A Schur complement for hard-core bosons on a graph of six sites and 13 bonds

The bonds ⟨ij⟩ are 1–2, 1–3, 1–4, 1–5, 2–4, 2–5, 2–6, 3–4, 3–5, 3–6, 4–5, 4–6, 5–6. N bosons, at most one to a site, have H = Σ [V nᵢnⱼ − t(bᵢ†bⱼ + bⱼ†bᵢ)]. Enclose the lowest eigenvalue E₀ for
  (a) N = 2; t = 2; V = 1
  (b) N = 2; t = 3 on 4–5 and 1 elsewhere; V = 1 on 1–2, 1–3, 2–6, 3–6, 4–5 and 6 elsewhere
  (c) N = 2; t = 2 on 4–5 and 1 elsewhere; V = 1 on 1–2, 1–3, 2–6, 3–6, 4–5 and −1 elsewhere
  (d) N = 2; t = 2; V = 3 on 4–5, 2 on 1–2, 1–3, 2–6, 3–6 and 8 elsewhere

Bounds, including intermediate ones, are rounded outwards (lower ones down, upper ones up). Percentages come from the rounded numbers as printed.

(a) No off-diagonal element is positive, so by Perron–Frobenius some ground state is nonnegative and has every symmetry. Up to the site permutations (1 2 6 3), (1 6) and (4 5), the amplitudes (with their weights) are ψ₁ on 110000 (4), ψ₂ on 100100 (8), ψ₃ on 100001 (2), ψ₄ on 000110 (1). The weight w counts the configurations that share an amplitude. H is symmetric for the squared norm Σ wψ², and ⟨H⟩ = Σ wψ(Hψ)/Σ wψ². On the amplitudes, H acts as
  (Hψ)₁ = ψ₁ − 8ψ₂ − 4ψ₃
  (Hψ)₂ = −4ψ₁ − 5ψ₂ − 2ψ₃ − 2ψ₄
  (Hψ)₃ = −8ψ₁ − 8ψ₂
  (Hψ)₄ = −16ψ₂ + ψ₄

Single out ψ₂, which has the lowest diagonal entry. Call its index a, and write Hₐₖ for the coefficient of ψₖ in (Hψ)ₐ. The block Q of the other amplitudes has no positive off-diagonal element. So for any positive vector u, it exceeds the diagonal matrix of the ratios dₖ = (Qu)ₖ/uₖ by a sum of squares. Eliminating those amplitudes then proves H ≥ E, if E is below every dₖ and Σₖ HₐₖHₖₐ/(dₖ − E) ≤ Hₐₐ − E. With u = (1, …, 1) the ratios are −3, −8, 1, and E = −13.34 passes:
  32/(−3 + 13.34) + 16/(−8 + 13.34) + 32/(1 + 13.34) ≤ 8.3226 ≤ −5 + 13.34 = 8.34.

With u = (7, 9, 9) the ratios are −29/7, −56/9, 1, and E = −13.14 passes:
  32/(−29/7 + 13.14) + 16/(−56/9 + 13.14) + 32/(1 + 13.14) ≤ 8.1327 ≤ −5 + 13.14 = 8.14.

For an upper bound, ψ = (6, 7, 8, 8) has Hψ = (−82, −91, −104, −104) and ⟨H⟩ = (−1968 − 5096 − 1664 − 832)/(144 + 392 + 128 + 64) = −1195/91 ≤ −13.1318. Second-order perturbation theory, Hₐₐ − Σₖ HₐₖHₖₐ/(Hₖₖ − Hₐₐ), gives −5 − 16/3 − 16/5 − 16/3 ≈ −18.867, provably too low.

Hence −13.14 ≤ E₀ ≤ −13.1318, a gap of 0.062% of the trial energy's depth below the best unsymmetrized configuration (at 0). Numerically (uncertified) E₀ ≈ −13.13605, so the upper bound has 52% of the slack.

(b) Now
  (Hψ)₁ = ψ₁ − 4ψ₂ − 2ψ₃
  (Hψ)₂ = −2ψ₁ + ψ₂ − ψ₃ − ψ₄
  (Hψ)₃ = −4ψ₁ − 4ψ₂
  (Hψ)₄ = −8ψ₂ + ψ₄

Single out ψ₃. With u = (25, 19, 26) the ratios are −51/25, −3, −63/13, and E = −4.91 passes:
  8/(−51/25 + 4.91) + 4/(−3 + 4.91) ≤ 4.8817 ≤ 4.91.

For an upper bound, ψ = (4, 3, 6, 4) has Hψ = (−20, −15, −28, −20) and ⟨H⟩ = (−320 − 360 − 336 − 80)/(64 + 72 + 72 + 16) = −137/28 ≤ −4.8928. Second-order perturbation theory gives −8 − 4 = −12, provably too low.

Hence −4.91 ≤ E₀ ≤ −4.8928, a gap of 0.35% of the trial energy's depth below the best unsymmetrized configuration (at 0). Numerically E₀ ≈ −4.8965, so the lower bound has 78% of the slack.

(c) Now
  (Hψ)₁ = ψ₁ − 4ψ₂ − 2ψ₃
  (Hψ)₂ = −2ψ₁ − 5ψ₂ − ψ₃ − ψ₄
  (Hψ)₃ = −4ψ₁ − 4ψ₂
  (Hψ)₄ = −8ψ₂ + ψ₄

Single out ψ₂. With u = (1, …, 1) the ratios are −1, −4, 1, and E = −8.03 passes:
  8/(−1 + 8.03) + 4/(−4 + 8.03) + 8/(1 + 8.03) ≤ 3.0165 ≤ −5 + 8.03 = 3.03.

With u = (7, 9, 10) the ratios are −11/7, −28/9, 1, and E = −7.97 passes:
  8/(−11/7 + 7.97) + 4/(−28/9 + 7.97) + 8/(1 + 7.97) ≤ 2.9654 ≤ −5 + 7.97 = 2.97.

For an upper bound, ψ = (4, 6, 5, 5) has Hψ = (−30, −48, −40, −43) and ⟨H⟩ = (−480 − 2304 − 400 − 215)/(64 + 288 + 50 + 25) = −3399/427 ≤ −7.9601. Second-order perturbation theory gives −5 − 4/3 − 4/5 − 4/3 ≈ −8.467, provably too low.

Hence −7.97 ≤ E₀ ≤ −7.9601, a gap of 0.14% of the trial energy's depth below the best unsymmetrized configuration (at −1). Numerically E₀ ≈ −7.96674, so the upper bound has 67% of the slack.

(d) Now
  (Hψ)₁ = 2ψ₁ − 8ψ₂ − 4ψ₃
  (Hψ)₂ = −4ψ₁ + 2ψ₂ − 2ψ₃ − 2ψ₄
  (Hψ)₃ = −8ψ₁ − 8ψ₂
  (Hψ)₄ = −16ψ₂ + 3ψ₄

Single out ψ₃. With u = (4, 3, 4) the ratios are −4, −6, −9, and E = −9.78 passes:
  32/(−4 + 9.78) + 16/(−6 + 9.78) ≤ 9.7692 ≤ 9.78.

For an upper bound, ψ = (4, 3, 6, 4) has Hψ = (−40, −30, −56, −36) and ⟨H⟩ = (−640 − 720 − 672 − 144)/(64 + 72 + 72 + 16) = −68/7 ≤ −9.7142. Second-order perturbation theory gives −16 − 8 = −24, provably too low.

Hence −9.78 ≤ E₀ ≤ −9.7142, a gap of 0.68% of the trial energy's depth below the best unsymmetrized configuration (at 0). Numerically E₀ ≈ −9.7223, so the lower bound has 88% of the slack.